Raising a lower bound one three-body moment at a time: one C–N σ bond and one N–H σ bond of methylhydrazine with its N2–H7 bond stretched to 1.15 Å

Methylhydrazine (CH₆N₂, SMILES CNN, with its heavy atoms numbered from the left), with its N2–H7 bond stretched from 1.02 to 1.15 Å. Bond lengths in Å: C–N2 1.45. We keep 4 electrons in 4 atom-centred combinations of RHF/cc-pVDZ orbitals, and freeze the other 22. They are 1 = sp(C→N2), 2 = sp(N2→C), 3 = sp(N2→H7), 4 = s(H7).

Let a_p and b_p remove an up and a down electron from orbital p, and E_pq = a_p†a_q + b_p†b_q. Then H = Σ h_pq E_pq + ½ Σ (pq|rs) (E_pq E_rs − δ_qr E_ps) is defined by these rounded integrals, with h_pq = h_qp and (pq|rs) = (qp|rs) = (rs|pq). Any others are set to zero. That can drop small repulsion integrals, apart from their mean field, which we add to h. With that and the rounding, this H is only a model of the active space. Energies are in millihartree.
h11 = −1621, h22 = −2302, h33 = −2281, h44 = −1565, h12 = −501, h13 = −69, h14 = −47, h23 = −198, h24 = −59, h34 = −350
(11|11) = 767, (11|22) = 523, (11|33) = 391, (11|44) = 263, (22|22) = 957, (22|33) = 736, (22|44) = 374, (33|33) = 915, (33|44) = 491, (44|44) = 758
(12|12) = 17, (13|13) = 6, (23|23) = 69, (24|24) = 5, (34|34) = 16
(11|12) = 26, (11|13) = −18, (11|14) = −11, (11|23) = 15, (11|24) = 13, (11|34) = −4, (22|12) = 19, (22|13) = 5, (22|14) = −4, (22|23) = 22, (22|24) = 22, (22|34) = −26, (33|12) = −10, (33|13) = 23, (33|23) = 33, (33|24) = 9, (33|34) = −2, (44|13) = 15, (44|23) = 22, (44|24) = −13, (44|34) = 26
(12|13) = −2, (12|23) = 5, (12|34) = 2, (13|23) = −2, (14|23) = 2, (23|24) = −7, (23|34) = 7, (24|34) = −2

E₀ is the lowest energy of this finite-basis H for N↑ = 2 up and N↓ = 2 down electrons. Write u_p = a_p†a_p and d_p = b_p†b_p for the occupations. ⟨H⟩ is linear in the moments, the expectation values of normal-ordered products, which make up the reduced density matrices (RDMs). As H is real, we can take the state to be real, so that a product and its adjoint have the same moment. We also average every state over exchanging up and down, so that ⟨d1⟩ = ⟨u1⟩ and so on. Minimizing ⟨H⟩ over all values of the moments that meet a chosen set of necessary conditions is a semidefinite program, and gives a lower bound (the variational 2-RDM method, or bootstrap).

The N-representability conditions that we impose are:
- Sum rules: ⟨(N↑ − 2)X⟩ = ⟨(N↓ − 2)X⟩ = 0, where X is 1, a_p†a_q or b_p†b_q.
- Products of occupations have the moments of some probability distribution over determinants. Any other moment has the box bounds ±0.5.
- The square O†O has ⟨O†O⟩ ≥ 0 for every real combination O of the operators in a chosen basis, so that their moment matrix ⟨A†B⟩ is positive semidefinite. It has a block for each way of changing N↑ and N↓, up to exchanging them: a†a (with b†b and 1), a†b, aa, ba, a†a†, a†b†, a and a†. Complete blocks give the P (pair), Q (hole pair) and G (particle–hole) conditions.

This H is small enough to diagonalize, so we do that first. To make a trial state, we take the main kets of the exact lowest state, and optimize and round their amplitudes. This trial state, which we don't normalize, gives an upper bound. In its kets, pq creates the singlet pair a_p†b_q† + a_q†b_p†, and pp creates a_p†b_p†.
ψ = 50|12 34⟩ + 49|12 33⟩ + 49|22 34⟩ + 44|22 33⟩ + 39|11 33⟩ + 35|11 34⟩ + 34|22 44⟩ + 30|12 44⟩ + 19|11 44⟩ − 3|14 33⟩ − 3|24 33⟩ − 2|13 22⟩ − 2|14 22⟩ + 2|14 23⟩
Its energy is U ≈ −6428.901, and its correlation energy, counted from the determinant of its most occupied natural orbitals, is 38. The orbitals hold 0.87, 1.12, 1.17 and 0.83 electrons, each rounded separately. By the gap we mean U minus the lower bound, and by a gain or loss a rise or fall of the lower bound.

Let T be a product that moves one or two electrons, and let Π project on a pattern of occupations of some spin orbitals that T leaves alone, its spectators. The Cauchy–Schwarz inequality gives |⟨ΠT⟩| ≤ √(⟨ΠT†T⟩⟨ΠTT†⟩), which is the condition from a 2×2 moment matrix. For T = a1†a2, say, T†T = u2(1 − u1) and TT† = u1(1 − u2). So the right side has the probabilities of the determinants that ΠT acts on and leads to, and our distribution gives both. With one spectator for a T that moves two electrons, or two for a T that moves one, the left sides for all the patterns share a single new three-body moment z: the average of T times the spectators' occupations. Each confines z to an interval, and if the intervals don't meet, the minimizer is ruled out.

We start with these operators in the basis:
Complete blocks: a†a†, a†b†
We also impose all these inequalities whose left sides have only one- and two-body moments: those with no spectator, and with one for a T that moves one electron, leaving out any whose ΠT vanishes on every determinant. The bound is then −6485.8.

At each step we add one three-body moment with its inequalities. A candidate's conflict is the highest lower end of its intervals minus the lowest upper end, which is never positive in a true state. We work it out for every new moment whose patterns can all occur. Where it is positive, we shortlist the moments with the largest conflicts, the best by a cheap score that uses ψ, and a few at random. We try each candidate by solving again, and keep the best. Those that we show or work through are picked afterwards: the winner, and a random sample of the others. Choices are made before rounding, and ties or very near ties are broken arbitrarily. Gains, losses and computed bounds follow from the rounded gaps, so a very small gain or loss shows as zero. Moments, matrix entries, weights and other diagnostics are each rounded from unrounded values, so they can disagree in the last digits, or show as zero when small. Numbers are computed in floating point unless they are called proved. Proved bounds are rounded outwards, and the windows between them come from the printed numbers, as do percentages. By the minimizer we mean the optimal moments, taken near their analytic centre if they aren't unique.

Step 1. The gap is 56.9. We try 17 candidates, and show 8.
The off-diagonal moments that lower the minimizer's energy most, relative to ψ, are ⟨a2†a3⟩ = 0.042 (0.017 in ψ; coefficient −792 in ⟨H⟩, counting every term with this moment), ⟨d2a2†a4⟩ = −0.04 (0.00 in ψ; coefficient 88 in ⟨H⟩), ⟨a2†b2†b3a3⟩ = −0.020 (0.000 in ψ; coefficient 138 in ⟨H⟩) and ⟨a2†b3†b2a3⟩ = −0.026 (−0.007 in ψ; coefficient 138 in ⟨H⟩).
The minimizer's likeliest determinants, leaving out mirror images, have these probabilities (and in ψ): u1u3d1d3 0.12 (0.053), u1u3d2d4 0.12 (0.081), u1u4d2d3 0.11 (0.088), u2u4d2d4 0.094 (0.041), u2u3d2d4 0.071 (0.084), u1u3d2d3 0.067 (0.084), u2u3d2d3 0.010 (0.068).
Take T = a1†a2 and z = ⟨u3d2T⟩. The minimizer has ⟨T⟩ = 0.4809 (0.488 in ψ; coefficient −2004 in ⟨H⟩), ⟨u3T⟩ = 0.2863 (0.2870 in ψ; coefficient −32 in ⟨H⟩) and ⟨d2T⟩ = 0.2730 (0.280 in ψ; coefficient 76 in ⟨H⟩).
For u3 = 1 and d2 = 1, |z| ≤ √(0.08059 × 0.1838) = 0.1217.
For u3 = 1 and d2 = 0, |⟨u3T⟩ − z| ≤ √(0.1814 × 0.1300) = 0.1536, so 0.1327 ≤ z ≤ 0.4399.
For u3 = 0 and d2 = 1, |⟨d2T⟩ − z| ≤ √(0.1647 × 0.1201) = 0.1406, so 0.1324 ≤ z ≤ 0.4136.
For u3 = 0 and d2 = 0, |⟨T⟩ − ⟨u3T⟩ − ⟨d2T⟩ + z| ≤ √(0.1231 × 0.01188) = 0.0382, so 0.0402 ≤ z ≤ 0.1166.
The conflict is 0.0161, and adding z gains 10.0.
Other candidates:
T | spectators | conflict | gain
a1†a2 | u3, d1 | 0.016 | 10.3
a1†a4 | d1, d2 | 0.044 | 0.6
a2†a3 | u1, d4 | 0.029 | 0.6
a2†a3 | u4, d4 | 0.029 | 0.6
a2†a4 | u1, d4 | 0.049 | 3.3
a2†a4 | u3, d4 | 0.049 | 3.3
a1†b1†b4a4 | u2 | 0.016 | 0.2
We keep T = a1†a2 with spectators u3 and d1.

Step 2. The gap is 46.6. We try 17 candidates, and show 8.
(a) Take T = a2†a3 and z = ⟨u4d2T⟩. The minimizer has ⟨T⟩ = 0.042 (0.017 in ψ; coefficient −792 in ⟨H⟩), ⟨d2T⟩ = 0.065 (0.01 in ψ; coefficient 88 in ⟨H⟩) and ⟨u4T⟩ = 0.019 (0.010 in ψ; coefficient 96 in ⟨H⟩).
For u4 = 1 and d2 = 1, |z| ≤ √(0.0020 × 0.145) = 0.017.
For u4 = 1 and d2 = 0, |⟨u4T⟩ − z| ≤ √(0 × 0.10) = 0.000, so 0.019 ≤ z ≤ 0.019.
For u4 = 0 and d2 = 1, |⟨d2T⟩ − z| ≤ √(0.16 × 0.00032) = 0.007, so 0.058 ≤ z ≤ 0.072.
For u4 = 0 and d2 = 0, |⟨T⟩ − ⟨d2T⟩ − ⟨u4T⟩ + z| ≤ √(0.118 × 0.0020) = 0.015, so 0.027 ≤ z ≤ 0.057.
The conflict is 0.041, and adding z gains 3.2.
(b) Take T = a2†a4 and z = ⟨d1d2T⟩. The minimizer has ⟨T⟩ = −0.004 (−0.00404 in ψ; coefficient −236 in ⟨H⟩), ⟨d1T⟩ = −0.055 (−0.01 in ψ; coefficient 52 in ⟨H⟩) and ⟨d2T⟩ = −0.066 (0.00 in ψ; coefficient 88 in ⟨H⟩).
For d1 = 1 and d2 = 1, |z| ≤ √(0.0020 × 0) = 0.000.
For d1 = 1 and d2 = 0, |⟨d1T⟩ − z| ≤ √(0.0358 × 0.191) = 0.083, so −0.138 ≤ z ≤ 0.028.
For d1 = 0 and d2 = 1, |⟨d2T⟩ − z| ≤ √(0.133 × 0.1134) = 0.123, so −0.189 ≤ z ≤ 0.057.
For d1 = 0 and d2 = 0, |⟨T⟩ − ⟨d1T⟩ − ⟨d2T⟩ + z| ≤ √(0 × 0.0020) = 0.000, so −0.117 ≤ z ≤ −0.117.
The conflict is 0.117, and adding z gains 3.9.
Other candidates:
T | spectators | conflict | gain
a1†a4 | d1, d2 | 0.11 | 2.3
a2†a3 | d3, d4 | 0.055 | 1.8
a2†a4 | u1, d4 | 0.081 | 4.8
a2†a4 | u3, d4 | 0.081 | 4.8
a1†b2†b1a4 | u2 | 0.073 | 2.3
a2†b2†b4a3 | u1 | 0.038 | 2.9
We keep T = a2†a4 with spectators u1 and d4.

Step 3. The gap is 41.8. We try 15 candidates, and show 8.
Off the diagonal, the energy is lowered most by ⟨a2†a3⟩ = 0.038 (0.017 in ψ; coefficient −792 in ⟨H⟩), ⟨a2†b2†b3a3⟩ = −0.034 (0.000 in ψ; coefficient 138 in ⟨H⟩), ⟨a2†b3†b2a3⟩ = −0.041 (−0.007 in ψ; coefficient 138 in ⟨H⟩) and ⟨d1a1†a3⟩ = 0.07 (0.00 in ψ; coefficient −72 in ⟨H⟩).
Take T = a1†a3 and z = ⟨u2d1T⟩. The minimizer has ⟨T⟩ = −0.005 (0.003 in ψ; coefficient −276 in ⟨H⟩), ⟨d1T⟩ = 0.067 (0.00 in ψ; coefficient −72 in ⟨H⟩) and ⟨u2T⟩ = −0.017 (−0.006 in ψ; coefficient 0 in ⟨H⟩).
For u2 = 1 and d1 = 1, |z| ≤ √(0.19 × 0.000021) = 0.002.
For u2 = 1 and d1 = 0, |⟨u2T⟩ − z| ≤ √(0.114 × 0.0024) = 0.017, so −0.034 ≤ z ≤ 0.000.
For u2 = 0 and d1 = 1, |⟨d1T⟩ − z| ≤ √(0.0022 × 0.033) = 0.009, so 0.058 ≤ z ≤ 0.076.
For u2 = 0 and d1 = 0, |⟨T⟩ − ⟨d1T⟩ − ⟨u2T⟩ + z| ≤ √(0 × 0.13) = 0.000, so 0.055 ≤ z ≤ 0.055.
The conflict is 0.058, and adding z gains 2.9.
Other candidates:
T | spectators | conflict | gain
a1†a3 | u4, d1 | 0.059 | 2.9
a1†a3 | d1, d2 | 0.075 | 2.6
a1†a3 | d1, d3 | 0.0037 | 0.0
a1†a3 | d3, d4 | 0.075 | 2.6
a1†a4 | d3, d4 | 0.036 | 0.5
a2†a3 | d3, d4 | 0.045 | 2.0
a2†b2†b3a3 | u4 | 0.028 | 1.8
We keep T = a1†a3 with spectators u2 and d1.

Step 4. The gap is 38.9. We try 21 candidates, and show 7.
The minimizer's likeliest determinants, leaving out mirror images, have these probabilities (and in ψ): u1u4d2d3 0.12 (0.088), u1u3d1d3 0.10 (0.053), u2u3d2d4 0.083 (0.084), u1u3d2d4 0.080 (0.081), u1u3d2d3 0.077 (0.084), u2u4d2d4 0.067 (0.041), u2u3d2d3 0.028 (0.068).
(a) Take T = a3†a4 and z = ⟨d1d4T⟩. The minimizer has ⟨T⟩ = 0.4759 (0.4772 in ψ; coefficient −1400 in ⟨H⟩), ⟨d1T⟩ = 0.2001 (0.207 in ψ; coefficient −16 in ⟨H⟩) and ⟨d4T⟩ = 0.1874 (0.1850 in ψ; coefficient 104 in ⟨H⟩).
For d1 = 1 and d4 = 1, |z| ≤ √(0.03293 × 0.1361) = 0.0669.
For d1 = 1 and d4 = 0, |⟨d1T⟩ − z| ≤ √(0.09812 × 0.1746) = 0.1309, so 0.0692 ≤ z ≤ 0.3310.
For d1 = 0 and d4 = 1, |⟨d4T⟩ − z| ≤ √(0.08452 × 0.1631) = 0.1174, so 0.0700 ≤ z ≤ 0.3048.
For d1 = 0 and d4 = 0, |⟨T⟩ − ⟨d1T⟩ − ⟨d4T⟩ + z| ≤ √(0.2012 × 0.1053) = 0.1456, so −0.2340 ≤ z ≤ 0.0572.
The conflict is 0.0128, and adding z gains 7.9.
(b) Take T = a3†a4 and z = ⟨d2d3T⟩. The minimizer has ⟨T⟩ = 0.4759 (0.4772 in ψ; coefficient −1400 in ⟨H⟩), ⟨d2T⟩ = 0.2749 (0.271 in ψ; coefficient −104 in ⟨H⟩) and ⟨d3T⟩ = 0.2894 (0.2921 in ψ; coefficient −8 in ⟨H⟩).
For d2 = 1 and d3 = 1, |z| ≤ √(0.2012 × 0.1053) = 0.1456.
For d2 = 1 and d3 = 0, |⟨d2T⟩ − z| ≤ √(0.08472 × 0.1631) = 0.1175, so 0.1574 ≤ z ≤ 0.3924.
For d2 = 0 and d3 = 1, |⟨d3T⟩ − z| ≤ √(0.09793 × 0.1746) = 0.1308, so 0.1586 ≤ z ≤ 0.4202.
For d2 = 0 and d3 = 0, |⟨T⟩ − ⟨d2T⟩ − ⟨d3T⟩ + z| ≤ √(0.03293 × 0.1361) = 0.0669, so 0.0215 ≤ z ≤ 0.1553.
The conflict is 0.0130, and adding z gains 7.7.
Other candidates:
T | spectators | conflict | gain
a2†a3 | u1, d1 | 0.019 | 0.7
a2†a3 | u4, d1 | 0.019 | 0.7
a1†b2†b3a3 | d4 | 0.034 | 2.3
a1†b2†b4a4 | d3 | 0.0039 | 0.0
a2†b2†b3a3 | u4 | 0.032 | 2.2
We keep T = a3†a4 with spectators d1 and d4.

Step 5. The gap is 31.0. We try 19 candidates, and show 6.
Off the diagonal, the energy is lowered most by ⟨a2†b3†b2a3⟩ = −0.07 (−0.01 in ψ; coefficient 138 in ⟨H⟩), ⟨a2†a3⟩ = 0.027 (0.017 in ψ; coefficient −792 in ⟨H⟩), ⟨a2†b2†b3a3⟩ = −0.05 (0.00 in ψ; coefficient 138 in ⟨H⟩) and ⟨d2a2†a4⟩ = −0.030 (0.001 in ψ; coefficient 88 in ⟨H⟩).
(a) Take T = a2†b2†b3a3 and z = ⟨u1T⟩. The minimizer has ⟨T⟩ = −0.049 (0.00 in ψ; coefficient 138 in ⟨H⟩).
For u1 = 1, |z| ≤ √(0.071 × 0) = 0.000.
For u1 = 0, |⟨T⟩ − z| ≤ √(0.0000068 × 0.063) = 0.001, so −0.050 ≤ z ≤ −0.048.
The conflict is 0.048, and adding z gains 4.0.
(b) Take T = a2†b2†b4a3 and z = ⟨d1T⟩. The minimizer has ⟨T⟩ = 0.051 (0.00 in ψ; coefficient −28 in ⟨H⟩).
For d1 = 1, |z| ≤ √(0.035 × 0) = 0.000.
For d1 = 0, |⟨T⟩ − z| ≤ √(0.0000068 × 0.077) = 0.001, so 0.050 ≤ z ≤ 0.052.
The conflict is 0.050, and adding z gains 2.9.
Other candidates:
T | spectators | conflict | gain
a1†a4 | d1, d2 | 0.050 | 0.6
a1†a4†a3a2 | d3 | 0.011 | 0.8
a2†b2†b3a3 | u4 | 0.049 | 4.0
a2†b2†b4a3 | u4 | 0.049 | 3.6
We keep T = a2†b2†b3a3 with spectator u1.

Step 6. The gap is 27.04. We try 17 candidates, and show 8.
(a) Take T = a1†b3†b1a4 and z = ⟨d2T⟩. The minimizer has ⟨T⟩ = −0.0228 (−0.001 in ψ; coefficient 0 in ⟨H⟩).
For d2 = 1, |z| ≤ √(0.00180 × 0.0795) = 0.0120.
For d2 = 0, |⟨T⟩ − z| ≤ √(0.0228 × 0.00188) = 0.0065, so −0.0293 ≤ z ≤ −0.0163.
The conflict is 0.0043, and adding z gains 0.02.
(b) Take T = a2†b3†b2a3 and z = ⟨u1T⟩. The minimizer has ⟨T⟩ = −0.071 (−0.01 in ψ; coefficient 138 in ⟨H⟩).
For u1 = 1, |z| ≤ √(0.086 × 0.00026) = 0.005.
For u1 = 0, |⟨T⟩ − z| ≤ √(0.00026 × 0.086) = 0.005, so −0.076 ≤ z ≤ −0.066.
The conflict is 0.061, and adding z gains 4.41.
Other candidates:
T | spectators | conflict | gain
a1†a4 | d1, d2 | 0.051 | 0.64
a1†a4 | d3, d4 | 0.051 | 0.64
a2†a4 | u1, d2 | 0.040 | 0.89
a2†a4 | u3, d2 | 0.040 | 0.89
a2†a4 | d1, d2 | 0.053 | 1.25
a2†a4 | d3, d4 | 0.053 | 1.25
We keep T = a2†b3†b2a3 with spectator u1.

Step 7. The gap is 22.63. We try 17 candidates, and show 9.
Off the diagonal, the energy is lowered most by ⟨a2†a3⟩ = 0.039 (0.017 in ψ; coefficient −792 in ⟨H⟩), ⟨d2a2†a4⟩ = −0.05 (0.00 in ψ; coefficient 88 in ⟨H⟩), ⟨a2†b3†b2a3⟩ = −0.029 (−0.007 in ψ; coefficient 138 in ⟨H⟩) and ⟨a2†b2†b3a3⟩ = −0.018 (0.000 in ψ; coefficient 138 in ⟨H⟩).
The minimizer's likeliest determinants, leaving out mirror images, have these probabilities (and in ψ): u1u4d2d3 0.10 (0.088), u1u3d2d4 0.087 (0.081), u1u3d1d3 0.077 (0.053), u1u3d2d3 0.077 (0.084), u2u3d2d4 0.077 (0.084), u2u4d2d4 0.064 (0.041), u2u3d2d3 0.051 (0.068).
(a) Take T = a1†a4 and z = ⟨u2d3T⟩. The minimizer has ⟨T⟩ = −0.022 (−0.015 in ψ; coefficient −188 in ⟨H⟩), ⟨u2T⟩ = −0.009 (−0.006 in ψ; coefficient −16 in ⟨H⟩) and ⟨d3T⟩ = −0.062 (−0.01 in ψ; coefficient 0 in ⟨H⟩).
For u2 = 1 and d3 = 1, |z| ≤ √(0.163 × 0.0024) = 0.020.
For u2 = 1 and d3 = 0, |⟨u2T⟩ − z| ≤ √(0.085 × 0.0011) = 0.010, so −0.019 ≤ z ≤ 0.001.
For u2 = 0 and d3 = 1, |⟨d3T⟩ − z| ≤ √(0.00109 × 0.16) = 0.013, so −0.075 ≤ z ≤ −0.049.
For u2 = 0 and d3 = 0, |⟨T⟩ − ⟨u2T⟩ − ⟨d3T⟩ + z| ≤ √(0.0024 × 0.115) = 0.017, so −0.066 ≤ z ≤ −0.032.
The conflict is 0.030, and adding z gains 0.28.
(b) Take T = a2†a4 and z = ⟨d1d2T⟩. The minimizer has ⟨T⟩ = −0.011 (−0.004 in ψ; coefficient −236 in ⟨H⟩), ⟨d1T⟩ = −0.038 (−0.005 in ψ; coefficient 52 in ⟨H⟩) and ⟨d2T⟩ = −0.048 (0.00 in ψ; coefficient 88 in ⟨H⟩).
For d1 = 1 and d2 = 1, |z| ≤ √(0.0024 × 0.00015) = 0.001.
For d1 = 1 and d2 = 0, |⟨d1T⟩ − z| ≤ √(0.0446 × 0.180) = 0.090, so −0.128 ≤ z ≤ 0.052.
For d1 = 0 and d2 = 1, |⟨d2T⟩ − z| ≤ √(0.1232 × 0.129) = 0.126, so −0.174 ≤ z ≤ 0.078.
For d1 = 0 and d2 = 0, |⟨T⟩ − ⟨d1T⟩ − ⟨d2T⟩ + z| ≤ √(0 × 0.0024) = 0.000, so −0.075 ≤ z ≤ −0.075.
The conflict is 0.074, and adding z gains 1.82.
Other candidates:
T | spectators | conflict | gain
a1†a4 | u3, d3 | 0.030 | 0.28
a1†a4 | d3, d4 | 0.061 | 0.73
a2†a3 | u4, d2 | 0.017 | 0.18
a2†a4 | u1, d2 | 0.028 | 0.43
a2†a4 | u1, d3 | 0.034 | 0.38
a2†a4 | u3, d1 | 0.015 | 0.15
a2†a4 | u3, d2 | 0.028 | 0.43
We keep T = a2†a4 with spectators d1 and d2.

Step 8. The gap is 20.81. We try 19 candidates, and show 10.
(a) Take T = a1†b2†b4a3 and z = ⟨u2T⟩. The minimizer has ⟨T⟩ = −0.056 (0.00 in ψ; coefficient 0 in ⟨H⟩).
For u2 = 1, |z| ≤ √(0.10 × 0.000080) = 0.003.
For u2 = 0, |⟨T⟩ − z| ≤ √(0.000032 × 0.10) = 0.002, so −0.058 ≤ z ≤ −0.054.
The conflict is 0.051, and adding z gains 0.86.
(b) Take T = a1†b3†b1a4 and z = ⟨d4T⟩. The minimizer has ⟨T⟩ = 0.045 (0.00 in ψ; coefficient 0 in ⟨H⟩).
For d4 = 1, |z| ≤ √(0.021 × 0.0031) = 0.008.
For d4 = 0, |⟨T⟩ − z| ≤ √(0.0031 × 0.081) = 0.016, so 0.029 ≤ z ≤ 0.061.
The conflict is 0.021, and adding z gains 0.36.
Other candidates:
T | spectators | conflict | gain
a1†a3 | u2, d3 | 0.0075 | 0.04
a2†a3 | u1, d1 | 0.016 | 0.39
a2†a3 | u1, d3 | 0.017 | 0.47
a2†a3 | u4, d3 | 0.017 | 0.47
a1†b2†b3a4 | d1 | 0.046 | 0.72
a1†b2†b3a4 | d4 | 0.046 | 0.72
a1†b2†b4a3 | u4 | 0.051 | 0.86
a1†b2†b4a3 | d1 | 0.051 | 0.86
We keep T = a1†b2†b4a3 with spectator u2.

Step 9. The gap is 19.95. We try 19 candidates, and show 6.
Off the diagonal, the energy is lowered most by ⟨a2†a3⟩ = 0.039 (0.017 in ψ; coefficient −792 in ⟨H⟩), ⟨a2†b3†b2a3⟩ = −0.029 (−0.007 in ψ; coefficient 138 in ⟨H⟩), ⟨a2†b2†b3a3⟩ = −0.015 (0.000 in ψ; coefficient 138 in ⟨H⟩) and ⟨d3a1†a3⟩ = −0.016 (0.006 in ψ; coefficient 92 in ⟨H⟩).
(a) Take T = a2†a4 and z = ⟨u1d3T⟩. The minimizer has ⟨T⟩ = −0.0076 (−0.004 in ψ; coefficient −236 in ⟨H⟩), ⟨u1T⟩ = 0.0086 (0.0056 in ψ; coefficient 52 in ⟨H⟩) and ⟨d3T⟩ = −0.0212 (−0.006 in ψ; coefficient 36 in ⟨H⟩).
For u1 = 1 and d3 = 1, |z| ≤ √(0.1305 × 0.00250) = 0.0181.
For u1 = 1 and d3 = 0, |⟨u1T⟩ − z| ≤ √(0.0340 × 0.00085) = 0.0054, so 0.0032 ≤ z ≤ 0.0140.
For u1 = 0 and d3 = 1, |⟨d3T⟩ − z| ≤ √(0.000869 × 0.130) = 0.0106, so −0.0318 ≤ z ≤ −0.0106.
For u1 = 0 and d3 = 0, |⟨T⟩ − ⟨u1T⟩ − ⟨d3T⟩ + z| ≤ √(0.00250 × 0.1786) = 0.0211, so −0.0261 ≤ z ≤ 0.0161.
The conflict is 0.0138, and adding z gains 0.96.
(b) Take T = a1†b3†b1a3 and z = ⟨u2T⟩. The minimizer has ⟨T⟩ = −0.083 (0.01 in ψ; coefficient 12 in ⟨H⟩).
For u2 = 1, |z| ≤ √(0.100 × 0.0025) = 0.016.
For u2 = 0, |⟨T⟩ − z| ≤ √(0.0025 × 0.100) = 0.016, so −0.099 ≤ z ≤ −0.067.
The conflict is 0.051, and adding z gains 0.53.
Other candidates:
T | spectators | conflict | gain
a2†a3 | u1, d3 | 0.017 | 0.43
a2†a3 | u4, d1 | 0.016 | 0.38
a1†b2†b4a2 | d3 | 0.018 | 0.14
a1†b3†b1a3 | u4 | 0.051 | 0.53
We keep T = a2†a4 with spectators u1 and d3.

With 9 three-body moments, the bound is −6447.89 and the gap is 18.99. We stop here to keep the program small. This is what each of the earlier moments is now worth:
T | spectators | gain when added | loss if removed now
a1†a2 | u3, d1 | 10.3 | 9.90
a2†a4 | u1, d4 | 4.8 | 0.00
a1†a3 | u2, d1 | 2.9 | 5.85
a3†a4 | d1, d4 | 7.9 | 14.5
a2†b2†b3a3 | u1 | 4.0 | 5.17
a2†b3†b2a3 | u1 | 4.41 | 5.95
a2†a4 | d1, d2 | 1.82 | 2.28
a1†b2†b4a3 | u2 | 0.86 | 0.90
Adding all the 231 other such moments whose patterns can all occur would leave a gap of 11.13.
For comparison, complete P, Q and G conditions with our distribution over determinants but none of these inequalities would leave a gap of 1.366. Adding the T1 and T2 conditions as well, ⟨O†O + OO†⟩ ≥ 0 for every cubic O, would leave 0.525.

The sum-of-squares certificate for the conditions that we chose, rounded to rational numbers and verified in exact arithmetic, proves E₀ ≥ −6447.89.

With the trial state, we have proved −6447.89 ≤ E₀ ≤ −6428.90, a window of 18.99, or 50% of ψ's correlation energy. Our earlier diagonalization gave E₀ ≈ −6429.43, so the lower bound is off by 18.46 and the upper by 0.53.